Ground-state phase diagram of the Ising model on the star lattice

The infinite star lattice has sites (0,−5), (−5,0), (5,0), (3,1), (1,3), (0,5), repeated with periods (4,4) and (−4,8), with metric R² = x² + xy + y². Each site has a spin σ = ±1, and H = Σ J σᵢσⱼ, counting each pair once, with couplings labelled by symmetry class.

class | R² | example | pairs per site
1 | 3 | (5,0) to (3,1) | 1
2 | 4 | (3,1) to (1,3) | 1/2
5 | 27 | (7,0) to (1,3) | 1

Bound the ground-state energy per site, E₀, for all real J₁, J₂ and J₅.

With spatial averages C = ⟨σᵢσⱼ⟩, the energy per site is E = J₁C₁ + (1/2)J₂C₂ + J₅C₅. An inequality that holds in every state of a small cluster can be averaged over all the cluster's symmetry images. That makes it a linear constraint on these moments in any configuration, periodic or not. Below, a, b, c, … are the values on a cluster's sites, in order, and brackets give the classes of their pairs.

On the equilateral triangle a (4,−3), b (7,0), c (1,3) [all pairs in class 5], ⟨(a+b+c)²⟩ = 3 + 6C₅ ≥ 1, as the sum is odd, so L₁ = 1 + 3C₅ ≥ 0.
On the equilateral triangle a (4,−1), b (5,0), c (3,1) [all pairs in class 1], (a+b+c)² ≥ 1 gives L₂ = 1 + 3C₁ ≥ 0.
On a (5,0), b (3,1), c (1,3), d (7,0) [ab in class 1; bc, da in 2; cd in 5], one of a = b, b = c, c ≠ d, d = a must fail. Their failure rates obey (1 − C₁)/2 + 2(1 − C₂)/2 + (1 + C₅)/2 ≥ 1, or L₃ = 2 − C₁ − 2C₂ + C₅ ≥ 0.
On the sites of L₃, one of a = b, b ≠ c, c ≠ d, d ≠ a must fail. Their failure rates obey (1 − C₁)/2 + 2(1 + C₂)/2 + (1 + C₅)/2 ≥ 1, or L₄ = 2 − C₁ + 2C₂ + C₅ ≥ 0.
On a (7,0), b (1,3), c (3,1), d (5,0) [cd in 1; bc, da in 2; ab in 5], one of a = b, b = c, c ≠ d, d = a must fail. Their failure rates obey (1 − C₅)/2 + 2(1 − C₂)/2 + (1 + C₁)/2 ≥ 1, or L₅ = 2 + C₁ − 2C₂ − C₅ ≥ 0.
On the sites of L₅, one of a = b, b ≠ c, c ≠ d, d ≠ a must fail. Their failure rates obey (1 − C₅)/2 + 2(1 + C₂)/2 + (1 + C₁)/2 ≥ 1, or L₆ = 2 + C₁ + 2C₂ − C₅ ≥ 0.

These, with the obvious 1 − C₁ ≥ 0 and 1 − C₅ ≥ 0, enclose a polytope with 8 vertices. As E is linear, its least value at a vertex bounds E₀ from below.

vertex | k with Lₖ = 0 | C₁ | C₂ | C₅ | E
I | 3, 5 | 1 | 1 | 1 | (2J₁ + J₂ + 2J₅)/2
II | 4, 6 | 1 | −1 | 1 | (2J₁ − J₂ + 2J₅)/2
III | 1, 2, 3, 5 | −1/3 | 1 | −1/3 | (3J₂ − 2J₁ − 2J₅)/6
IV | 1, 2, 4, 6 | −1/3 | −1 | −1/3 | (−2J₁ − 3J₂ − 2J₅)/6
V | 1, 3 | 1 | 1/3 | −1/3 | (6J₁ + J₂ − 2J₅)/6
VI | 1, 4 | 1 | −1/3 | −1/3 | (6J₁ − J₂ − 2J₅)/6
VII | 2, 5 | −1/3 | 1/3 | 1 | (J₂ + 6J₅ − 2J₁)/6
VIII | 2, 6 | −1/3 | −1/3 | 1 | (6J₅ − 2J₁ − J₂)/6

Periodic structures realize these:
I: σ = +1 everywhere.
II: σ = −1 only where x − y ≡ 1 mod 3 (6-site cell).
III: σ = −1 only where x ≡ 0 mod 2 (6-site cell).
IV: σ = −1 only where x − y ≡ 4, 5 mod 6 (6-site cell).
V: σ = −1 only where x − y ≡ 1, 3, 6 mod 8 (12-site cell).
VI: σ = −1 only where x + y ≡ 0, 1, 7 mod 8 (12-site cell).
VII: σ = −1 only where x − y ≡ 1, 2, 3 mod 8 (12-site cell).
VIII: σ = −1 only where x + y ≡ 0, 3, 5 mod 8 (12-site cell).

As all 8 are realized, the bound is always exact. A realized vertex is a ground state wherever no adjacent vertex (in brackets) is lower, for example:
II: J₂ ≥ 0 (I), J₁ + J₅ ≤ 0 (IV), J₂ ≥ 4J₅ (VI), J₂ ≥ 4J₁ (VIII).
III: J₁ + J₅ ≥ 0 (I), J₂ ≤ 0 (IV), 4J₁ ≥ J₂ (V), 4J₅ ≥ J₂ (VII).
IV: J₁ + J₅ ≥ 0 (II), J₂ ≥ 0 (III), 4J₁ + J₂ ≥ 0 (VI), J₂ + 4J₅ ≥ 0 (VIII).
V: J₂ + 4J₅ ≥ 0 (I), J₂ ≥ 4J₁ (III), J₂ ≤ 0 (VI).
VI: 4J₅ ≥ J₂ (II), 4J₁ + J₂ ≤ 0 (IV), J₂ ≥ 0 (V).
VII: 4J₁ + J₂ ≥ 0 (I), J₂ ≥ 4J₅ (III), J₂ ≤ 0 (VIII).
VIII: 4J₁ ≥ J₂ (II), J₂ + 4J₅ ≤ 0 (IV), J₂ ≥ 0 (VII).

The last table starts from the box in which each moment has its own range, and admits the Lₖ by cluster size. It counts the region's vertices and those that a structure realizes. The searches whose results were kept took 0.2 s.

inequalities | vertices | realized | relative volume
none | 8 | 2 | 2.89
up to 3 sites | 8 | 4 | 1.29
up to 4 sites | 8 | 8 | 1.00